Which orbitals give the best lower bound from a few operators: 6 electrons in 5 orbitals of cyanogen with its C2–C3–N4 angle at 95°

Cyanogen (C₂N₂, SMILES N#CC#N, with its heavy atoms numbered from the left), with its C2–C3–N4 angle set to 95°. It lies in the xy plane. Bond lengths in Å: C3–N4 1.15. We keep 6 electrons in 5 atom-centred combinations of RHF/6-31G orbitals, and freeze the other 20. They are 1 = sp(N4), 2 = sp(C3), 3 = p(N4), 4 = pz(C3), 5 = pz(N4).

Let a_p and b_p remove an up and a down electron from orbital p, and E_pq = a_p†a_q + b_p†b_q. Then H = Σ h_pq E_pq + ½ Σ (pq|rs) (E_pq E_rs − δ_qr E_ps) is defined by these rounded integrals, with h_pq = h_qp and (pq|rs) = (qp|rs) = (rs|pq). Any others are set to zero. That can drop small repulsion integrals, apart from their mean field, which we add to h. With that and the rounding, this H is only a model of the active space. Energies are in millihartree.
h11 = −3201, h22 = −2401, h33 = −2988, h44 = −2384, h55 = −3028, h12 = 40, h13 = 25, h23 = −98, h45 = −159
(11|11) = 781, (11|22) = 285, (11|33) = 652, (11|44) = 320, (11|55) = 663, (22|22) = 662, (22|33) = 339, (22|44) = 566, (22|55) = 322, (33|33) = 713, (33|44) = 377, (33|55) = 648, (44|44) = 645, (44|55) = 370, (55|55) = 731
(12|12) = 2, (13|13) = 92, (14|14) = 4, (15|15) = 94, (23|23) = 5, (24|24) = 65, (25|25) = 3, (34|34) = 4, (35|35) = 36, (45|45) = 5
(11|12) = −4, (11|13) = 4, (11|23) = −14, (11|45) = −19, (22|13) = 3, (22|23) = −16, (22|45) = −13, (33|12) = −3, (33|13) = −14, (33|23) = −9, (33|45) = −13, (44|12) = 2, (44|13) = −5, (44|23) = −6, (44|45) = −8, (55|12) = −5, (55|13) = −3, (55|23) = −9, (55|45) = −12
(12|13) = −6, (13|23) = −7, (14|15) = −9, (14|24) = −7, (14|25) = 2, (14|34) = −2, (15|24) = 7, (15|25) = −8, (15|34) = 2, (15|35) = −6, (24|25) = −6, (24|34) = 7, (24|35) = 2, (34|35) = −2

E₀ is the lowest energy of this finite-basis H for 6 electrons with total spin 0. ⟨H⟩ is linear in the moments γ_pq = ⟨E_pq⟩ and Γ(pq|rs) = ⟨E_pq E_rs⟩ − δ_qr γ_ps, the spin-free one- and two-electron reduced density matrices (RDMs). As H is real, we can take the state to be real, with γ_pq = γ_qp and Γ(pq|rs) = Γ(rs|pq) = Γ(qp|sr). Minimizing ⟨H⟩ over all values of the moments that meet a chosen set of necessary conditions is a semidefinite program, and gives a lower bound (the variational 2-RDM method, or bootstrap).

Our operators are the excitations E_pq, the triplet excitations M_pq = √6 b_p†a_q, the singlet pairs S_pq = b_q a_p + b_p a_q, the triplet pairs T_pq = √6 a_q a_p, the hole pairs S† and T†, and c_p = √2 a_p and c†. The square roots only clear fractions. Averaging a state over all directions of its spin leaves γ and Γ unchanged, so we always do so, for trial states too. Then γ and Γ determine the averages of our operators' products. Normal ordering gives
⟨E_pq†E_rs⟩ = δ_pr γ_qs + Γ(qp|rs)
⟨T_pq†T_rs⟩ = Γ(pr|qs) − Γ(ps|qr)
For holes, add 2δ_pq w_rs + 2δ_rs w_pq − δ_ps w_rq − δ_rq w_ps to each Γ(pq|rs), where w = δ − γ.

The N-representability conditions that we impose are:
- Sum rules, two for the number of electrons and one for the total spin: Σ γ_pp = 6, Σ_r Γ(pq|rr) = 5γ_pq and Σ_r Γ(pr|rq) = −γ_pq.
- Box bounds: 0 ≤ γ_pp ≤ 2, 0 ≤ Γ(pp|qq) ≤ 4, and any other γ is within ±1 and Γ within ±2.
- ⟨A†A⟩ ≥ 0 for each single operator A above.
- The square O†O has ⟨O†O⟩ ≥ 0 for every real combination O of the operators in a chosen basis, so that their moment matrix ⟨A†B⟩ is positive semidefinite. It has a block for each type of operator, and the constant 1 counts as type E. Complete blocks give the P (S, T), Q (S†, T†) and G (E, M) conditions.

This H is small enough to diagonalize, so we do that first. To make a trial state, we take the main kets of the exact lowest state, and optimize and round their amplitudes. This trial state, which we don't normalize, gives an upper bound. In its kets, pq creates the singlet pair a_p†b_q† + a_q†b_p†, and pp creates a_p†b_p†.
ψ = 50|11 22 55⟩ + 40|11 22 45⟩ + 40|11 23 45⟩ + 28|11 23 55⟩ + 26|11 23 44⟩ + 18|11 22 44⟩ + 15|11 33 44⟩ + 14|11 33 45⟩ + 7|11 33 55⟩ − 6|22 33 55⟩ + 5|11 24 35⟩ − 5|11 44 55⟩ − 4|22 33 45⟩ − 2|22 33 44⟩ − 2|22 44 55⟩ − 2|23 44 55⟩
Its energy is U ≈ −10749.152, and its correlation energy, counted from the determinant of its most occupied natural orbitals, is 87. The orbitals hold 1.99, 1.35, 0.66, 0.86 and 1.15 electrons, each rounded separately. By the gap we mean U minus the lower bound, and by a gain or loss a rise or fall of the lower bound. We also solve with complete blocks beforehand, and use that bound and E₀ to judge our progress and decide when to stop.

We start with these operators in the basis:
Complete blocks: S, S†, T
The bound is then −11053.

A complete block is the same condition in any orbitals, but a few operators are not, and nor are the box bounds. We add up to 11 operators in these orbitals, and then start again in localized orbitals that span the same space. To set that budget, we made a first run in each set of orbitals, not shown here. Each could go past 8 operators while its gap was still large, but had to stop once it had 20 or more. They added 11 and 14 respectively. We took the smallest number, but at least 8. At each step we look for single operators or small groups that would rule out the current minimizer, and shortlist them, mainly by cheap estimates that use ψ. We try each candidate by solving again, and keep the one that raises the bound most per operator. Those that we show or work through are picked afterwards: the winner, and a sample that favours large gains and violations. Choices are made before rounding, and ties or very near ties are broken arbitrarily. Gains, losses and computed bounds follow from the rounded gaps, so a very small gain or loss shows as zero. Moments, matrix entries, weights and other diagnostics are each rounded from unrounded values, so they can disagree in the last digits, or show as zero when small. Numbers are computed in floating point unless they are called proved. Proved bounds are rounded outwards, and the windows between them come from the printed numbers, as do percentages. By the minimizer we mean the optimal moments, taken near their analytic centre if they aren't unique.

In tables, O combines the new operators, and perhaps some already in the basis, so that its square has a negative average at the minimizer.

Steps 1 and 2, showing only what we keep:
step | gap | add | O | ⟨O†O⟩ | in ψ | gain
1 | 304 | E22, E33, E44, E55 | E22 − E33 + E44 − E55 | −5.4 | 2.1 | 162
2 | 142.0 | E23 | E22 − 0.7 E23 − 0.7 E55 | −0.32 | 0.10 | 41.7

The dual solution is a certificate: it writes ⟨H⟩ as the bound plus nonnegative terms, such as weighted squares. A term's slack is its value in ψ, so the slacks add up to the gap and show where the bound, or ψ, falls short. In a tight certificate, an operator's square can therefore have a large weight only if the operator nearly annihilates ψ. A certificate's split into squares isn't unique, so squares that we quote in different places can come from different splits. If a square averages to −v at the minimizer, forcing it up to zero should raise the bound by about kv²/2, where k is its stiffness. A new operator often gains more than that, since it allows other squares too. One extra solve gives the stiffness of every square: 1/k = gᵀ(∇²Φ)⁻¹g, where g is the gradient of that average with respect to the independent moments, and Φ = −μ Σ log det is the interior-point solver's barrier, summed over the blocks and scalar inequalities, at the central path's point with μ = gap/200.

Step 3. The gap is 100.3. We try 22 candidates, and show 10.
Terms with most slack, taking at most one from each block: the square of E22 − 0.75 E55 − 0.72 E33 + 0.64 E44 + … with weight 73 has 42; the square of T35 − 0.28 T24 − 0.26 T25 − 0.22 T34 + … with weight 39 has 11.
(a) The minimizer has Γ(33|44) = 1.01 (0.66 in ψ) and Γ(23|44) = 0.44 (0.75 in ψ; coefficient −12 in ⟨H⟩, counting every term with this moment). For A = E33, B = E44, C = E32 and D = E55,
⟨A†A⟩ = γ33 + Γ(33|33) = 0.98
⟨A†B⟩ = Γ(33|44) = 1.01, ⟨B†B⟩ = γ44 + Γ(44|44) = 1.16
⟨A†C⟩ = γ23 + Γ(23|33) = 1.02, ⟨B†C⟩ = Γ(23|44) = 0.44, ⟨C†C⟩ = γ22 + Γ(23|32) = 1.76
⟨A†D⟩ = Γ(33|55) = 0.62, ⟨B†D⟩ = Γ(44|55) = 0.80, ⟨C†D⟩ = Γ(23|55) = 0.99, ⟨D†D⟩ = γ55 + Γ(55|55) = 1.64
So O = A − 0.8B − 0.5C + 0.3D has ⟨O†O⟩ = −0.28, against 0.39 in ψ.
Adding E32 would give the enlarged matrix the lowest eigenvalue −0.20, whose eigenvector's square has stiffness 1300, which suggests a gain of 26. It gains 29.9.
(b) The minimizer has Γ(13|22) = −0.42 (0.00 in ψ; coefficient 6 in ⟨H⟩) and γ13 = 0.14 (0.00 in ψ; coefficient 50 in ⟨H⟩). For A = T23†, B = T12† and C = T13†,
⟨A†A⟩ = 6 − 3γ22 − 3γ33 + Γ(22|33) − Γ(23|32) = 0
⟨A†B⟩ = 3γ13 + Γ(12|23) − Γ(13|22) = 1.06, ⟨B†B⟩ = 6 − 3γ11 − 3γ22 + Γ(11|22) − Γ(12|21) = 0.20
⟨A†C⟩ = −3γ12 + Γ(12|33) − Γ(13|32) = 0.65, ⟨B†C⟩ = −3γ23 + Γ(11|23) − Γ(12|31) = 0.25, ⟨C†C⟩ = 6 − 3γ11 − 3γ33 + Γ(11|33) − Γ(13|31) = 0
So O = A − 0.7B − 0.4C has ⟨O†O⟩ = −1.8, against 0.02 in ψ.
Adding T12†, T13† and T23† would give eigenvalue −1.1 and stiffness 10, so we expect 6.1. They gain 9.3.
Gains from other candidates: the constant → 1.6; E13 → 5.8; E14 and E25 → 6.0; E14, E25 and E41 → 7.4; E31 → 2.9; E42 and E43 → 8.3; T12† and T23† → 5.5; T24† and T34† → 14.9.
We keep E32, which moves an electron from sp(C3) to p(N4). The operator E32 − 1.5 E33 takes an electron from the antibonding combination of sp(C3) and p(N4), φ2 − 1.5φ3 (where φ_p is orbital p), which holds only 0.09 electrons. So its square averages to only 0.41 in ψ, against 1.9 for E32 alone. The new certificate has E32 in the square of E22 − 0.99 E33 − 0.81 E55 + 0.46 E32 + …, with weight 71, and its cross terms with E32 supply −64 of the coefficient −196 of γ23 in ⟨H⟩.

Step 4. The gap is 70.4. We try 22 candidates, and show 8.
Terms with most slack: the square of E22 − 0.99 E33 − 0.81 E55 − 0.74 E23 + … with weight 71 has 21; the square of S11† + 0.68 S22† + 0.44 S55† + 0.37 S44† + … with weight 54 has 9; the square of T14 − 0.95 T35 + 0.86 T24 − 0.59 T15 + … with weight 6.5 has 7.
(a) The minimizer has Γ(13|44) = 0.60 (0.00 in ψ; coefficient −10 in ⟨H⟩), Γ(13|22) = −0.51 (0.00 in ψ; coefficient 6 in ⟨H⟩), γ22 = 1.42, γ33 = 0.71, γ44 = 0.92, Γ(13|31) = −0.52, Γ(22|22) = 0.87, Γ(22|44) = 0.99 and Γ(44|44) = 0.23. For O = E13 − 0.7 E44 + 0.4 E22,
⟨O†O⟩ = [γ33 + Γ(13|31)] + 0.49[γ44 + Γ(44|44)] + 0.16[γ22 + Γ(22|22)] − 1.4Γ(13|44) + 0.8Γ(13|22) − 0.56Γ(22|44) = 0.19 + 0.56 + 0.37 − 0.84 − 0.41 − 0.55 = −0.68, against 0.31 in ψ.
Adding E13 would give eigenvalue −0.54 and stiffness 40, so we expect 5.8. It gains 4.6.
(b) The minimizer has γ22 = 1.416 (1.35 in ψ), γ44 = 0.915 (0.86 in ψ), Γ(23|44) = 0.49 (0.75 in ψ; coefficient −12 in ⟨H⟩), γ23 = 0.73, Γ(22|23) = 0.63 and Γ(23|32) = 0.34. For O = E22 + 0.9 E44 + 0.4 E32 − 2.4,
⟨O†O⟩ = [γ22 + Γ(22|22)] + 0.81[γ44 + Γ(44|44)] + 0.16[γ22 + Γ(23|32)] + 5.76 + 1.8Γ(22|44) + 0.8Γ(22|23) − 4.8γ22 + 0.72Γ(23|44) − 4.32γ44 − 1.92γ23 = 9.25 (diagonal) − 9.51 (cross terms) = −0.26, against 0.23 in ψ.
Adding the constant would give eigenvalue −0.057 and stiffness 6500, so we expect 11. It gains 17.1.
Gains from other candidates: E11 → 17.1; E45 → 12.7; E54 → 11.3; T12† and T23† → 5.3; T12†, T23† and T45† → 10.3; T12† and T45† → 3.7.
We keep the constant.

Step 5. The gap is 53.3. We try 22 candidates, and show 8.
The off-diagonal moments that lower the minimizer's energy most, relative to ψ, are Γ(13|13) = −0.14 (−0.09 in ψ; coefficient 92 in ⟨H⟩), Γ(14|42) = 0.32 (0.00 in ψ; coefficient −14 in ⟨H⟩), Γ(15|24) = −0.31 (0.00 in ψ; coefficient 14 in ⟨H⟩) and Γ(15|42) = −0.30 (0.00 in ψ; coefficient 14 in ⟨H⟩).
add | lowest eigenvector of the enlarged matrix | eigenvalue −v | eigenvector's square in ψ | k | kv²/2 | gain
E12 | 0.8 E12 + 0.5 E44 − 0.4 E33 − 0.1 E23 + … | −0.26 | 0.090 | 39 | 1.3 | 1.8
E13 | 0.8 E13 − 0.4 E44 + 0.4 E22 − 0.2 E55 + … | −0.35 | 0.048 | 37 | 2.3 | 2.5
E21, E54 | 0.5 E21 + 0.5 E54 + 0.4 E44 − 0.3 E55 + … | −0.47 | 0.20 | 39 | 4.3 | 13.1
E54 | 0.6 E55 − 0.5 E54 + 0.4 E33 − 0.4 E44 + … | −0.12 | 0.040 | 1900 | 14 | 12.5
M12, M45, M55 | 0.7 M12 + 0.6 M45 + 0.4 M55 | −0.39 | 0.12 | 45 | 3.4 | 3.7
M14, M25, M52 | 0.9 M14 − 0.4 M25 − 0.2 M52 | −0.28 | 0.23 | 86 | 3.4 | 3.4
T12†, T23† | 0.7 T23† − 0.7 T12† | −0.65 | 0.011 | 11 | 2.3 | 1.6
T15†, T24† | 0.8 T15† + 0.6 T24† | −0.77 | 0.33 | 20 | 5.9 | 4.6
We keep E54, which moves an electron from pz(C3) to pz(N4). The new certificate has E54 in the square of E22 + 0.87 E44 + 0.25 E54 − 2.08 + …, with weight 197, and its cross terms with E54 supply −208 of the coefficient −318 of γ45 in ⟨H⟩.

Step 6. The gap is 40.8. We try 22 candidates, and show 9.
(a) The minimizer has Γ(15|24) = −0.27 (0.00 in ψ; coefficient 14 in ⟨H⟩) and Γ(14|25) = 0.18 (0.00 in ψ; coefficient 4 in ⟨H⟩). For A = T45† and B = T12†,
⟨A†A⟩ = 6 − 3γ44 − 3γ55 + Γ(44|55) − Γ(45|54) = 0
⟨A†B⟩ = Γ(14|25) − Γ(15|24) = 0.46, ⟨B†B⟩ = 6 − 3γ11 − 3γ22 + Γ(11|22) − Γ(12|21) = 0.05
So O = A − 0.9B has ⟨O†O⟩ = −0.79, against 0.011 in ψ.
Adding T12† and T45† would give eigenvalue −0.43 and stiffness 51, so we expect 4.7. They gain 2.2.
(b) The minimizer has Γ(44|55) = 0.75 (0.61 in ψ) and Γ(55|55) = 0.42 (0.54 in ψ). For A = E44, B = E55, C = E54 and D = E45,
⟨A†A⟩ = γ44 + Γ(44|44) = 1.112
⟨A†B⟩ = Γ(44|55) = 0.749, ⟨B†B⟩ = γ55 + Γ(55|55) = 1.536
⟨A†C⟩ = Γ(44|45) = 0.367, ⟨B†C⟩ = γ45 + Γ(45|55) = 1.427, ⟨C†C⟩ = γ44 + Γ(45|54) = 1.600
⟨A†D⟩ = γ45 + Γ(44|45) = 1.267, ⟨B†D⟩ = Γ(45|55) = 0.527, ⟨C†D⟩ = Γ(45|45) = 0.279, ⟨D†D⟩ = γ55 + Γ(45|54) = 1.81
So O = A − B + 0.7C − 0.5D has ⟨O†O⟩ = −0.033, against 0.21 in ψ.
Adding E45 would give eigenvalue −0.062 and stiffness 3300, so we expect 6.3. It gains 12.4.
(c) The minimizer has Γ(13|44) = 0.44 (0.00 in ψ; coefficient −10 in ⟨H⟩), γ33 = 0.68, γ44 = 0.90, Γ(13|31) = −0.64 and Γ(44|44) = 0.21. For O = E13 − 0.4 E44,
⟨O†O⟩ = [γ33 + Γ(13|31)] + 0.16[γ44 + Γ(44|44)] − 0.8Γ(13|44) = 0.040 + 0.178 − 0.352 = −0.134, against 0.19 in ψ.
Adding E13 would give eigenvalue −0.53 and stiffness 39, so we expect 5.5. It gains 5.2.
Gains from other candidates: E21 → 0.6; E41, E43 and E51 → 1.9; M13, M44 and M54 → 3.5; M44 and M55 → 0.7; M45 and M54 → 1.0; T12† and T23† → 1.2.
We keep E45, which moves an electron from pz(N4) to pz(C3). The operator E45 − 1.2 E44 takes an electron from the antibonding combination of pz(N4) and pz(C3), φ5 − 1.2φ4, which holds only 0.07 electrons. So its square averages to only 0.22 in ψ, against 1.7 for E45 alone. The new certificate has E45 in the square of E44 + 0.6 E22 − 0.38 E45 + 0.11 E33 − 1.6 + …, with weight 204, and its cross terms with E45 supply −16 of the coefficient −26 of Γ(33|45) in ⟨H⟩.

Step 7. The gap is 28.43. We try 22 candidates, and show 8.
Slack in each block or other part of the certificate, leaving out any that rounds to zero: single operators 1.7, E 3.9, S 1.7, S† 11.0, T 10.1.
Terms with most slack: the square of T24 − 0.93 T25 + 0.84 T14 − 0.43 T15 + … with weight 6.3 has 5; the square of S11† + 0.6 S22† + 0.38 S55† − 0.36 S12† + … with weight 62 has 3.6; the square of E44 + 0.87 E22 + 0.4 E54 − 1.62 + … with weight 204 has 2.8.
Off the diagonal, the energy is lowered most by Γ(15|42) = −0.38 (0.00 in ψ; coefficient 14 in ⟨H⟩), Γ(15|24) = −0.30 (0.00 in ψ; coefficient 14 in ⟨H⟩) and Γ(13|44) = 0.40 (0.00 in ψ; coefficient −10 in ⟨H⟩).
add | eigenvector | −v | in ψ | k | kv²/2 | gain
E12 | 0.7 E12 − 0.4 E54 + 0.4 E55 + 0.3 E45 + … | −0.37 | 0.038 | 26 | 1.8 | 5.43
E13 | 0.7 E13 − 0.5 E44 − 0.4 E54 + 0.2 E22 + … | −0.43 | 0.030 | 68 | 6.3 | 4.29
E15, E24 | 0.8 E15 + 0.6 E24 | −0.27 | 0.10 | 94 | 3.4 | 2.27
M12, M54 | 0.9 M12 − 0.4 M54 | −0.18 | 0.17 | 95 | 1.5 | 1.83
M14, M25 | 0.9 M14 − 0.4 M25 | −0.12 | 0.15 | 49 | 0.35 | 0.54
T12†, T13† | 0.8 T13† − 0.6 T12† | −0.088 | 0.0040 | 200 | 0.77 | 0.94
T12†, T45† | 0.7 T45† − 0.7 T12† | −0.47 | 0.006 | 59 | 6.5 | 2.53
T13†, T45† | 0.7 T13† − 0.7 T45† | −0.34 | 0.006 | 82 | 4.7 | 2.08
We keep E12, which moves an electron from sp(C3) to sp(N4). Since E12 puts an electron into the nearly full sp(N4), it nearly annihilates ψ, and its square averages to only 0.010 there. The new certificate has E12 in the square of E12 − 0.28 E33 − 0.27 E22 + 1.32 + …, with weight 77.

Step 8. The gap is 23.00. We try 3 candidates.
add | eigenvector | −v | in ψ | k | kv²/2 | gain
E13 | 0.7 E13 − 0.4 E54 − 0.4 E44 + 0.3 E22 + … | −0.24 | 0.031 | 130 | 3.7 | 2.92
E21 | 0.6 E44 − 0.5 E55 + 0.4 E12 + 0.2 E21 + … | −0.020 | 0.030 | 1500 | 0.30 | 1.14
E31 | 0.6 E44 + 0.5 E12 + 0.4 E54 − 0.2 E31 + … | −0.036 | 0.049 | 490 | 0.32 | 1.29
We keep E13, which moves an electron from p(N4) to sp(N4). Since E13 puts an electron into the nearly full sp(N4), it nearly annihilates ψ, and its square averages to only 0.010 there. The new certificate has E13 in the square of E12 + 0.91 E13 − 0.66 E44 + 0.46 + …, with weight 17, and its cross terms with E13 supply 14 of the coefficient 50 of γ13 in ⟨H⟩.

With 11 operators added, the bound is −10769.23 and the gap is 20.08.

The sum-of-squares certificate for the conditions that we chose, rounded to rational numbers and verified in exact arithmetic, proves E₀ ≥ −10769.24. These are some of its main squares:
weight | operator | slack
229 | E44 + 0.82 E22 + 0.4 E54 − 1.68 + … | 2.4
53 | E22 − 0.82 E23 + 0.45 E12 − 0.92 + … | 1.1
11 | T25 − 0.57 T24 − 0.53 T35 − 0.36 T34 + … | 0.7
The operator E22 − 1.5 E23 takes an electron from the antibonding combination of sp(C3) and p(N4), φ2 − 1.5φ3, which holds only 0.09 electrons. So its square averages to only 0.40 in ψ, against 2.1 for E22 alone.

With the trial state, we have proved −10769.24 ≤ E₀ ≤ −10749.15, a window of 20.09, or 23% of ψ's correlation energy. Our earlier diagonalization gave E₀ ≈ −10750.10, so the lower bound is off by 19.14 and the upper by 0.95.

Now take localized orbitals. In terms of the first set of orbitals χ, they are:
1 = sp(N4) ≈ χ1
2 = sp(C3) + p(N4) ≈ 0.87χ2 + 0.49χ3
3 = πz(C3–N4) ≈ 0.60χ4 + 0.80χ5
4 = π*(C3–N4) ≈ −0.49χ2 + 0.87χ3
5 = πz*(C3–N4) ≈ 0.80χ4 − 0.60χ5
The integrals are rounded afresh, so E₀ may change a little:
h11 = −3201, h22 = −2629, h33 = −2949, h44 = −2759, h55 = −2463, h12 = 46, h14 = 4, h24 = −304, h35 = 266
(11|11) = 781, (11|22) = 362, (11|33) = 520, (11|44) = 575, (11|55) = 463, (22|22) = 526, (22|33) = 427, (22|44) = 466, (22|55) = 481, (33|33) = 537, (33|44) = 509, (33|55) = 514, (44|44) = 595, (44|55) = 496, (55|55) = 552
(12|12) = 19, (13|13) = 52, (14|14) = 75, (15|15) = 46, (23|23) = 23, (24|24) = 132, (25|25) = 44, (34|34) = 19, (35|35) = 149, (45|45) = 21
(11|12) = −2, (11|14) = 5, (11|24) = 150, (11|35) = −170, (22|12) = −2, (22|14) = −7, (22|24) = −69, (22|35) = 55, (33|12) = −4, (33|14) = −2, (33|24) = 56, (33|35) = −61, (44|12) = −5, (44|14) = −2, (44|24) = 78, (44|35) = −75, (55|12) = −3, (55|14) = −3, (55|24) = −5, (55|35) = 14
(12|14) = 36, (12|24) = −7, (12|35) = 3, (13|15) = −46, (13|23) = −4, (13|25) = 5, (14|24) = −8, (14|35) = −2, (15|25) = −12, (15|34) = 2, (23|25) = 20, (23|34) = 3, (23|45) = −19, (24|35) = −105, (25|34) = −16, (25|45) = −11, (34|45) = −8

As before, we first diagonalize H, solve with complete blocks, and make a trial state:
ψ = 200|11 22 33⟩ − 30|11 33 44⟩ − 26|11 22 55⟩ + 21|11 24 35⟩ + 17|11 24 33⟩ − 13|22 33 44⟩ + 11|11 22 35⟩ + 9|11 25 34⟩ − 9|11 33 55⟩ + 8|11 44 55⟩ − 6|22 33 55⟩ − 5|11 22 44⟩ − 5|11 35 44⟩ + 3|14 22 33⟩ − 2|11 24 55⟩ − 2|24 33 55⟩
Its energy is U ≈ −10747.797, and its correlation energy, counted from its first ket, is 82. The orbitals hold 1.99, 1.91, 1.93, 0.10 and 0.08 electrons, each rounded separately.

With the same starting basis, the bound is −11156.

Step 1. The gap is 408. We try 22 candidates, and show 7.
Slack by part: single operators 2, S 11, S† 100, T 295.
Off the diagonal, the energy is lowered most by Γ(11|35) = 1.20 (0.23 in ψ; coefficient −340 in ⟨H⟩), Γ(24|35) = 1.07 (0.30 in ψ; coefficient −210 in ⟨H⟩), Γ(11|24) = −0.24 (0.28 in ψ; coefficient 300 in ⟨H⟩) and Γ(22|35) = −0.62 (0.20 in ψ; coefficient 110 in ⟨H⟩).
add | eigenvector | −v | in ψ | k | kv²/2 | gain
E11, E22, E35 | 0.7 E35 − 0.5 E11 + 0.5 E22 | −1.0 | 0.06 | 250 | 125 | 89
E23, E25 | 0.7 E23 − 0.7 E25 | −0.85 | 0.050 | 190 | 69 | 72
M11, M22, M35 | 0.6 M35 + 0.6 M22 − 0.5 M11 | −0.94 | 0.11 | 75 | 33 | 52
M13, M15 | 0.7 M15 + 0.7 M13 | −0.71 | 0.017 | 75 | 19 | 22
M23, M25 | 0.8 M23 − 0.6 M25 | −0.66 | 0.10 | 70 | 15 | 29
T13†, T15† | 0.7 T13† − 0.7 T15† | −1.6 | 0.01 | 73 | 93 | 88
T23†, T25† | 0.7 T25† + 0.7 T23† | −1.7 | 0.10 | 110 | 159 | 114
We keep T23† and T25†. The new certificate has T25† in the square of T25† + 0.89 T23†, with weight 49, and its cross terms with T25† supply 88 of the coefficient 110 of Γ(22|35) in ⟨H⟩.

Step 2. The gap is 294.4. We try 22 candidates, and show 11.
Slack by part: single operators 3, S 7, S† 99, T 176, T† 9.
Terms with most slack: the square of T45 − 0.87 T25 − 0.75 T34 − 0.68 T23 + … with weight 63 has 163; the square of S35† + 0.48 S33† + 0.39 S55† + 0.13 S11† + … with weight 139 has 39.
(a) The minimizer has Γ(24|35) = 1.25 (0.30 in ψ; coefficient −210 in ⟨H⟩), γ22 = 1.54, γ44 = 0.47, γ55 = 0.27, Γ(24|24) = −0.74, Γ(24|42) = 0.03, Γ(24|53) = 0.08 and Γ(35|53) = 0.05. For O = E35 − 0.7 E42 − 0.6 E24,
⟨O†O⟩ = [γ55 + Γ(35|53)] + 0.49[γ22 + Γ(24|42)] + 0.36[γ44 + Γ(24|42)] − 1.4Γ(24|35) − 1.2Γ(24|53) + 0.84Γ(24|24) = 0.32 + 0.77 + 0.18 − 1.75 − 0.10 − 0.62 = −1.20, against 0.50 in ψ.
Adding E24, E35 and E42 would give eigenvalue −0.65 and stiffness 250, so we expect 53. They gain 43.0.
(b) The minimizer has Γ(23|34) = −0.85 (−0.15 in ψ; coefficient 6 in ⟨H⟩) and γ44 = 0.47 (0.10 in ψ). For A = T34† and B = T23†,
⟨A†A⟩ = 6 − 3γ33 − 3γ44 + Γ(33|44) − Γ(34|43) = 0
⟨A†B⟩ = 3γ24 + Γ(23|34) − Γ(24|33) = −1.38, ⟨B†B⟩ = 6 − 3γ22 − 3γ33 + Γ(22|33) − Γ(23|32) = 0.72
So O = A + 0.8B has ⟨O†O⟩ = −1.7, against 0.20 in ψ.
Adding T34† would give eigenvalue −1.2 and stiffness 36, so we expect 26. It gains 40.2.
Gains from other candidates: E11, E24 and E33 → 17.4; E24 and E53 → 8.4; E32 and E34 → 23.7; M12 and M14 → 23.2; M12, M14 and M35 → 29.6; M13, M25 and M43 → 4.9; T13† → 0.3; T15† → 5.3; T45† → 35.3.
We keep T34†, which puts a triplet pair into πz(C3–N4) and π*(C3–N4). The new certificate has T34† in the square of T34† + 0.87 T25† + 0.57 T23†, with weight 31, and its cross terms with T34† supply −54 of the coefficient −210 of Γ(24|53) in ⟨H⟩.

Step 3. The gap is 254.2. We try 22 candidates, and show 11.
(a) The minimizer has Γ(24|35) = 1.37 (0.30 in ψ; coefficient −210 in ⟨H⟩), γ22 = 1.56, γ55 = 0.32, Γ(24|42) = 0.07 and Γ(35|53) = 0.05. For O = E35 − 0.6 E42,
⟨O†O⟩ = [γ55 + Γ(35|53)] + 0.36[γ22 + Γ(24|42)] − 1.2Γ(24|35) = 0.37 + 0.59 − 1.64 = −0.68, against 0.43 in ψ.
Adding E35 and E42 would give eigenvalue −0.50 and stiffness 260, so we expect 33. They gain 32.5.
(b) The minimizer has Γ(24|35) = 1.37 (0.30 in ψ; coefficient −210 in ⟨H⟩) and Γ(22|33) = 3.11 (3.71 in ψ). For A = T23†, B = T25† and C = T45†,
⟨A†A⟩ = 6 − 3γ22 − 3γ33 + Γ(22|33) − Γ(23|32) = 0.90
⟨A†B⟩ = −3γ35 + Γ(22|35) − Γ(23|52) = −0.58, ⟨B†B⟩ = 6 − 3γ22 − 3γ55 + Γ(22|55) − Γ(25|52) = 0.38
⟨A†C⟩ = Γ(24|35) − Γ(25|34) = 2.08, ⟨B†C⟩ = −3γ24 + Γ(24|55) − Γ(25|54) = −0.50, ⟨C†C⟩ = 6 − 3γ44 − 3γ55 + Γ(44|55) − Γ(45|54) = 4.66
So O = A + 0.7B − 0.4C has ⟨O†O⟩ = −0.36, against 0.95 in ψ.
Adding T45† would give eigenvalue −0.31 and stiffness 220, so we expect 11. It gains 19.8.
Gains from other candidates: E12 and E35 → 4.0; E12, E35 and E42 → 35.6; E13 and E25 → 4.3; E14 and E55 → 1.8; E15 and E45 → 2.7; M12, M35 and M53 → 4.6; M15 and M45 → 2.5; T13† → 1.3; T15† → 5.1.
We keep T45†, which puts a triplet pair into π*(C3–N4) and πz*(C3–N4).

Step 4. The gap is 234.4. We try 22 candidates, and show 10.
(a) The minimizer has Γ(24|35) = 1.42 (0.30 in ψ; coefficient −210 in ⟨H⟩), γ22 = 1.65, γ55 = 0.32, Γ(24|42) = 0.10 and Γ(35|53) = 0.03. For O = E35 − 0.6 E42,
⟨O†O⟩ = [γ55 + Γ(35|53)] + 0.36[γ22 + Γ(24|42)] − 1.2Γ(24|35) = 0.35 + 0.63 − 1.70 = −0.72, against 0.43 in ψ.
Adding E35 and E42 would give eigenvalue −0.54 and stiffness 200, so we expect 29. They gain 31.6.
(b) The minimizer has γ44 = 0.36 (0.10 in ψ) and Γ(13|34) = 0.28 (−0.03 in ψ; coefficient 0 in ⟨H⟩). For A = T13† and B = T34†,
⟨A†A⟩ = 6 − 3γ11 − 3γ33 + Γ(11|33) − Γ(13|31) = 0
⟨A†B⟩ = 3γ14 + Γ(13|34) − Γ(14|33) = 0.70, ⟨B†B⟩ = 6 − 3γ33 − 3γ44 + Γ(33|44) − Γ(34|43) = 0.01
So O = A − B has ⟨O†O⟩ = −1.4, against 0.17 in ψ.
Adding T13† would give eigenvalue −0.71 and stiffness 3.5, so we expect 0.9. It gains 2.4.
(c) The minimizer has Γ(13|52) = −1.06 (0.00 in ψ; coefficient 10 in ⟨H⟩) and Γ(12|53) = 1.03 (0.00 in ψ; coefficient 6 in ⟨H⟩). For A = T15† and B = T23†,
⟨A†A⟩ = 6 − 3γ11 − 3γ55 + Γ(11|55) − Γ(15|51) = 0.01
⟨A†B⟩ = Γ(12|53) − Γ(13|52) = 2.09, ⟨B†B⟩ = 6 − 3γ22 − 3γ33 + Γ(22|33) − Γ(23|32) = 0.92
So O = A − 0.8B has ⟨O†O⟩ = −2.7, against 0.05 in ψ.
Adding T15† would give eigenvalue −1.8 and stiffness 5.8, so we expect 9.4. It gains 6.5.
Gains from other candidates: E12 and E35 → 5.4; E12, E35 and E42 → 35.3; E15 and E32 → 1.2; E21 and E53 → 1.3; M12, M35 and M53 → 5.9; M13, M25 and M43 → 5.7; M14 and M55 → 3.7.
We keep E35 and E42. The new certificate has E42 in the square of E35 − 0.49 E42, with weight 68, and its cross terms with E42 supply −67 of the coefficient −210 of Γ(24|35) in ⟨H⟩.

Step 5. The gap is 202.8. We try 22 candidates, and show 9.
Terms with most slack: the square of T25 − 0.99 T45 + 0.57 T34 + 0.35 T23 + … with weight 39 has 38; the square of T23† + 0.98 T25† + 0.36 T34† − 0.22 T45† with weight 67 has 37.
Off the diagonal, the energy is lowered most by Γ(11|35) = 0.66 (0.23 in ψ; coefficient −340 in ⟨H⟩), Γ(24|35) = 0.85 (0.30 in ψ; coefficient −210 in ⟨H⟩), Γ(35|35) = −0.75 (−0.25 in ψ; coefficient 149 in ⟨H⟩) and γ24 = 0.25 (0.14 in ψ; coefficient −608 in ⟨H⟩).
add | eigenvector | −v | in ψ | k | kv²/2 | gain
E12 | 0.7 E12 − 0.7 E35 + 0.2 E42 | −0.79 | 0.054 | 25 | 7.8 | 3.7
E14 | 0.7 E14 − 0.6 E35 + 0.3 E42 | −0.22 | 0.084 | 32 | 0.8 | 1.5
E21 | 0.9 E35 − 0.4 E42 + 0.3 E21 | −0.046 | 0.20 | 48 | 0.1 | 0.1
E53 | 0.9 E35 − 0.4 E42 + 0.3 E53 | −0.22 | 0.22 | 630 | 15 | 23.5
M12, M33, M35 | 0.7 M12 − 0.5 M35 − 0.5 M33 | −0.75 | 0.041 | 28 | 7.9 | 7.8
M12, M35 | 0.8 M12 − 0.5 M35 | −0.54 | 0.050 | 25 | 3.6 | 2.9
M12, M35, M53 | 0.7 M35 − 0.7 M12 − 0.3 M53 | −1.0 | 0.24 | 18 | 9.0 | 6.4
T13† | 0.8 T13† − 0.5 T34† − 0.3 T23† + 0.3 T25† + … | −0.30 | 0.043 | 3.7 | 0.2 | 1.1
T15† | 0.8 T15† − 0.6 T23† + 0.1 T34† + 0.1 T45† + … | −1.5 | 0.05 | 6.5 | 7.3 | 5.3
We keep E53, which moves an electron from πz(C3–N4) to πz*(C3–N4).

Steps 6 and 7, showing only what we keep:
step | gap | add | O | ⟨O†O⟩ | in ψ | gain
6 | 179.3 | E11, E22, E24 | E35 − 0.9 E11 + 0.8 E22 − 0.7 E24 + 0.7 E53 | −2.4 | 0.57 | 149.5
7 | 29.78 | E14 | E14 − 0.6 E11 + 0.6 E22 | −0.35 | 0.065 | 4.68

With 11 operators added, the bound is −10772.90 and the gap is 25.10.

The sum-of-squares certificate for the conditions that we chose, rounded to rational numbers and verified in exact arithmetic, proves E₀ ≥ −10772.90. These are some of its main squares:
weight | operator | slack
167 | E35 − 0.84 E24 + 0.34 E22 − 0.33 E11 + … | 3.8
124 | S11† − 0.2 S35† + 0.14 S24† + 0.13 S44† + … | 1.8
34 | T25 − 0.62 T34 − 0.55 T45 − 0.13 T23 + … | 3.3
To see why E22 and E11 go together, note that E22|11 22 33⟩ = E11|11 22 33⟩. So this ket of ψ is annihilated by E22 − E11. Its square averages to 0.16 in ψ, against 3.8 for E22 alone.

With the trial state, we have proved −10772.90 ≤ E₀ ≤ −10747.79, a window of 25.11, or 31% of ψ's correlation energy. Our earlier diagonalization gave E₀ ≈ −10748.51, so the lower bound is off by 24.39 and the upper by 0.72.

Each set of orbitals has its own trial state, and complete blocks would leave them gaps of 6.56 and 6.25. So to compare them, we give how far each gap is above that:
operators added, at most | atom-centred orbitals | localized orbitals
0 | 297 | 402
2 | 297 | 288.1
4 | 135.4 | 228.1
7 | 46.7 | 173.0
9 | 21.87 | 173.0
11 | 13.52 | 18.85